Random pinning in a harmonic stacked honeycomb lattice: the zero-point energy

Atoms of mass 1 on the infinite stacked honeycomb lattice (honeycomb layers directly above one another) have one displacement x each. A site has 3 in-plane bonds and 2 interlayer bonds. A bond costs ½K(x_i − x_j)², with K = 2 (in-plane) and 1 (interlayer), and each site has a tether x². Independently, with probability 1/2, each tether is removed.
Bound the quantum ground-state energy per atom, e, with ħ = 1.

Bounds and ranges, including those in percent, are rounded outwards (lower ends down, upper ends up). Gaps and other percentages come from the printed bounds.

Let ξ = 1 or 0 be the factor on a tether's stiffness, so that ξ_k = ⟨ξᵏ⟩ = 1/2 for every k ≥ 1. With D the force-constant matrix in mass-weighted coordinates, e = ½ tr √D per atom. This is 1.550405 to 1.550406 if every ξ = 1, and 1.366935 to 1.367002 if every ξ = 0. It is jointly concave in the ξ's and, as a trace norm, jointly convex in their square roots. By Jensen's inequality, the uniform crystal with ξ = 1/2 gives e ≤ 1.4628, and that with ξ = 1/4 = ⟨√ξ⟩² gives e ≥ 1.4161. Raising one ξ lowers D^(−1/2), and with it the slope of e in any other, so e is also concave in the probability. Two pure domains thus give e ≥ 1/2 × 1.550405 + 1/2 × 1.366935 ≥ 1.4586.

At most μ₀ = 1 mode per atom can have ω > 0. The moments μ_k = tr Dᵏ per atom are sums over closed walks on the atoms. Staying has the weight (8 + 2ξ)/m, and stepping along a bond −K/m. Using one tether j times brings a factor ξ_j:
μ₁ = 8 + 2ξ₁ = 9
μ₂ = 78 + 32ξ₁ + 4ξ₂ = 96
μ₃ = 848 + 468ξ₁ + 96ξ₂ + 8ξ₃ = 1134
μ₄ = 9862 + 6784ξ₁ + 1760ξ₂ + 112ξ₁² + 256ξ₃ + 16ξ₄ = 14298

Now 2e sums ω over the modes, and μ_k sums ω²ᵏ. By Hölder's inequality, e ≤ ½√(μ₀μ₁) ≤ 1.5000 and e ≥ ½√(μ₁³/μ₂) ≥ 1.3778. Polynomials that are nonnegative for ω ≥ 0 and have no odd power beyond ω, summed over the modes, do better:
(ω − 3)⁴(ω² + 12ω + 45) = ω⁶ − 45ω⁴ + 1215ω² − 3888ω + 3645 ≥ 0, so 7776e ≤ 3645μ₀ + 1215μ₁ − 45μ₂ + μ₃, or e ≤ 1.4653.
ω(ω − 3)²(ω − 4)²(61ω³ + 854ω² + 4309ω + 8232) = 61ω⁸ − 3194ω⁶ + 64621ω⁴ − 762480ω² + 1185408ω ≥ 0, so 2370816e ≥ 762480μ₁ − 64621μ₂ + 3194μ₃ − 61μ₄, or e ≥ 1.4376.

Such polynomials with n double roots need the moments up to μ_2n, and the best roots are Gauss nodes. The moments are exact, from an expansion in the fluctuations of ξ with the listed number of terms.
n | μ_2n/μ_(2n−1) | terms | e ≥ | e ≤ | gap/upper bound | seconds from n − 1 to n
2 | 12.6 | 31 | 1.4458 | 1.4631 | 1.2% | 0.002
3 | 13.6 | 118 | 1.4560 | 1.4603 | 0.29% | 0.003
4 | 14.3 | 425 | 1.45849 | 1.45978 | 0.088% | 0.004
5 | 14.7 | 1497 | 1.45923 | 1.45966 | 0.029% | 0.008
6 | 15.1 | 5195 | 1.459476 | 1.459628 | 0.010% | 0.02
8 | 15.5 | 60853 | 1.459595 | 1.459617 | 0.0015% | 0.3
9 | 15.7 | 206405 | 1.459607 | 1.459616 | 0.00062% | 2
In all, 1.459607 ≤ e ≤ 1.459616.

The random mixture lies 0.061% to 0.065% above two pure domains. At other probabilities, with n = 10:
probability | μ₁ | μ₂ | e ≥ | e ≤ | excess over domains
0.1 | 9.8 | 110.4 | 1.532357 | 1.532358 | 0.019% to 0.020%
0.25 | 9.5 | 105 | 1.505188 | 1.505189 | 0.042% to 0.044%
0.75 | 8.5 | 87 | 1.413589 | 1.413610 | 0.052% to 0.058%
0.9 | 8.2 | 81.6 | 1.385680 | 1.385740 | 0.024% to 0.034%